Casimir inequalities for the spin-(½, 3/2, 3/2) Heisenberg double sawtooth chain

Each cell n ∈ ℤ has spins aₙ, bₙ and cₙ of lengths ½, 3/2 and 3/2 (ħ = 1), and

H = Σₙ [aₙ·bₙ + aₙ·cₙ + bₙ·aₙ₊₁ + cₙ·aₙ₊₁ + 2 aₙ·aₙ₊₁].

Bound the ground-state energy per cell, e, in exact rationals by adding angular momenta.

Bounds and percentage ranges are rounded outwards (lower ends down, upper ends up), but a fraction's decimal after ≈ is rounded to the nearest. The gap and percentages come from the printed bounds.

Averaged over n, let x = ⟨aₙ·bₙ + aₙ·cₙ + bₙ·aₙ₊₁ + cₙ·aₙ₊₁⟩/4 and y = ⟨aₙ·aₙ₊₁⟩, so that e = 4x + 2y. A block here is two groups of spins, with one coupling inside each and one between them. The pairs in a group of total length A add up to [A(A + 1) − Σs(s + 1)]/2, and groups of lengths A ≥ B have a scalar product in [−B(A + 1), AB]. A block's lowest level, averaged over its images under the lattice's symmetries, is a linear inequality on the means, and a linear program combines these.

Single bonds give x ≥ −5/4 and y ≥ −3/4, so e ≥ −5 − 3/2 = −13/2 = −6.5.

Blocks of three spins:
- a₁·(b₁ + c₁) ≥ −½×(3 + 1), so x ≥ −1 (the last optimum had −5/4).
- With a₁ + a₂ of length 0 or 1, 2 b₁·(a₁ + a₂) + 5 a₁·a₂ is at least 0 − 15/4 = −15/4 or −5 + 5/4 = −15/4, so 4x + 5y ≥ −15/4 (was −35/4).
Then e = (12/5)x + (2/5)(4x + 5y) ≥ −12/5 − 3/2 = −39/10 = −3.9. An optimal point is x = −1, y = 1/20.

Blocks of four spins:
- a₂·(b₁ + c₁ + b₂) ≥ −½×(9/2 + 1), so x ≥ −11/12 (was −1).
- With a₁ + a₂ of length 0 or 1, (a₁ + a₂)·(b₁ + c₁) + 4 a₁·a₂ is at least 0 − 3 = −3 or −4 + 1 = −3, so x + y ≥ −3/4 (was −19/20).
Then e = 2x + 2(x + y) ≥ −11/6 − 3/2 = −10/3 ≈ −3.3333. An optimal point is x = −11/12, y = 1/6.

Blocks of five spins:
- a₂·(b₁ + c₁ + b₂ + c₂) ≥ −½×(6 + 1), so x ≥ −7/8 (was −11/12).
Then e = 2x + 2(x + y) ≥ −7/4 − 3/2 = −13/4 = −3.25. An optimal point is x = −7/8, y = 1/8. Such blocks of six gain nothing in x and y alone.

Bring in the uncoupled p = ⟨bₙ·cₙ⟩, q = ⟨bₙ·cₙ₊₁ + cₙ·bₙ₊₁⟩/2, r = ⟨bₙ·bₙ₊₁ + cₙ·cₙ₊₁⟩/2 and t = ⟨aₙ·bₙ₊₁ + aₙ·cₙ₊₁ + bₙ·aₙ₊₂ + cₙ·aₙ₊₂⟩/4, which must cancel in the end:
- With a₁ + b₁ + c₁ + b₂ + c₂ of length ½, 3/2, 5/2, 7/2, 9/2, 11/2 or 13/2, 13 a₂·(a₁ + b₁ + c₁ + b₂ + c₂) + a₁·b₁ + a₁·c₁ + a₁·b₂ + a₁·c₂ + b₁·c₁ + b₁·b₂ + b₁·c₂ + c₁·b₂ + c₁·c₂ + b₂·c₂ is at least −69/4, −89/4, −105/4, −117/4, −125/4, −129/4 or −129/4, so 54x + 13y + 2p + 2q + 2r + 2t ≥ −129/4.
- With a₁ + b₁ + c₁ of length ½, 3/2, 5/2 or 7/2, −7 b₂·(a₁ + b₁ + c₁) + 3 (a₁·b₁ + a₁·c₁ + b₁·c₁) is at least −21/4 − 45/4 = −33/2, −63/4 − 27/4 = −45/2, −105/4 + 3/4 = −51/2 or −147/4 + 45/4 = −51/2, so 6x + 3p − 7q − 7r − 7t ≥ −51/2.
- b₁·c₁ ≤ 3/2×3/2, so p ≤ 9/4.
Then e = (32/23)(x + y) + (14/299)(54x + 13y + 2p + 2q + 2r + 2t) + (4/299)(6x + 3p − 7q − 7r − 7t) − (40/299)p ≥ −24/23 − 903/598 − 102/299 − 90/299 = −147/46 ≈ −3.1957. An optimal point is x = −39/46, y = 9/92, p = 9/4, q = 765/368, r = 765/368, t = −51/184.

All two-group blocks of up to six among seven consecutive spins (ordered a₁, b₁, c₁, a₂, …), with 9 unknowns, stay at −147/46. The uncoupled p, q, r and t were picked with hindsight, by trying subsets of the means in this program's certificate.

From above, take products of blocks in which two groups at full length are coupled to their least total spin. The projection theorem gives the moments, and a bond between blocks has their product. Periods of 1, 2 and 3 cells were searched.
- Single spins, repeated every cell: point a₁ up and b₁, c₁ down. Then x = −3/4 and y = 1/4, so e ≤ −5/2 = −2.5.
- Pairs: nothing lower was found.
- Up to five spins, repeated every three cells: couple b₁ + c₁ + b₂ (spin 9/2) with a₁ + a₂ (spin 1) to total spin 7/2, pointing up, so that, for example, ⟨a₁·b₁⟩ = −11/12, ⟨bᶻ₁⟩ = 77/54 and ⟨aᶻ₁⟩ = −7/18; couple c₂ + b₃ + c₃ (spin 9/2) with a₃ to total spin 4, pointing up, so that, for example, ⟨c₂·a₃⟩ = −11/12, ⟨cᶻ₂⟩ = 22/15 and ⟨aᶻ₃⟩ = −2/5. Then x = (−8×11/12 − 4×77/135)/12 = −649/810 and y = (1/4 + 2×7/45)/3 = 101/540, so e ≤ −2293/810 ≈ −2.8309.

Numerically, locally translation-invariant density matrices on 7 spins certify e ≥ −3.084 (0.5 s for the best cluster tried), and a matrix-product state of bond dimension 32 certifies e ≤ −3.069 (1 s). The gap between the rational bounds −147/46 and −2293/810 is 0.365, about 12% of |e| ≈ 3.069. By the numerical bounds, the rational lower bound's own error is 30 to 35% of that gap.

The matrix-product state has x = −0.8623, y = 0.1900, p = 2.2500, q = 2.1576, r = 2.1576 and t = −0.5536 (uncertified). Its excess over −147/46 is the sum of each inequality's slack times its multiplier:

inequality | slack | multiplier | product
x + y ≥ −3/4 | 0.0777 | 32/23 | 0.1081
54x + 13y + 2p + 2q + 2r + 2t ≥ −129/4 | 0.1790 | 14/299 | 0.0084
6x + 3p − 7q − 7r − 7t ≥ −51/2 | 0.7450 | 4/299 | 0.0100
p ≤ 9/4 | 0.0000 | 40/299 | 0.0000

These products, from the rounded means, add up to 0.1265.